Envelope bounds from Coulomb and oscillator tangents

A particle in three dimensions has H = −∇² + V with V = −1/√r (ħ²/2m = 1). E(n, ℓ) is the level with n radial nodes and angular momentum ℓ. Enclose E(0, 8), E(1, 0) and E(1, 5).

Bounds are rounded outwards (lower ones down, upper ones up). Percentage gaps come from the rounded numbers as printed.

Here V′ = 1/(2r^(3/2)), and
  (r²V′)′ = 1/(4√r) ≥ 0
  (V′/r)′ = −5/(4r^(7/2)) ≤ 0
So V is convex in −1/r and concave in r². It lies above each tangent A − Z/r, with levels A − Z²/(2n + 2ℓ + 2)², and below each tangent B + ω²r², with levels B + ω(4n + 2ℓ + 3).

E(0, 8). The best Coulomb contact solves r³V′ = 162, near r = 47.2. At r = 49, Z = r²V′ = 7/2 and A = V + rV′ = −1/14, so E ≥ −1/14 − (7/36)² = −991/9072 > −0.1093. For the oscillator r³V′ = 361/2 near 50.7. At r = 49, ω² = V′/(2r) = 1/67228 and B = V − rV′/2 = −5/28, so E ≤ −5/28 + 19√(1/67228) = 19√7/686 − 5/28 < −0.1052.

E(1, 0). The best Coulomb contact solves r³V′ = 8, near r = 6.35. At r = 25/4, Z = r²V′ = 5/4 and A = V + rV′ = −1/5, so E ≥ −1/5 − (5/16)² = −381/1280 > −0.2977. For the oscillator r³V′ = 49/2 near 13.4. At r = 16, ω² = V′/(2r) = 1/4096 and B = V − rV′/2 = −5/16, so E ≤ −5/16 + 7√(1/4096) = −13/64 < −0.2031.

E(1, 5). The best Coulomb contact solves r³V′ = 98, near r = 33.7. At r = 36, Z = r²V′ = 3 and A = V + rV′ = −1/12, so E ≥ −1/12 − (3/14)² = −19/147 > −0.1293. For the oscillator r³V′ = 289/2 near 43.7. At r = 49, ω² = V′/(2r) = 1/67228 and B = V − rV′/2 = −5/28, so E ≤ −5/28 + 17√(1/67228) = 17√7/686 − 5/28 < −0.1130.

The bounds, and their gap as a share of the state's kinetic energy, are
level | lower | upper | numerical (uncertified) | kinetic energy (uncertified) | gap
E(0, 8) | −0.1093 | −0.1052 | −0.10829 | 0.0361 | 11%
E(1, 0) | −0.2977 | −0.2031 | −0.26320 | 0.0877 | 108%
E(1, 5) | −0.1293 | −0.1130 | −0.12494 | 0.0416 | 39%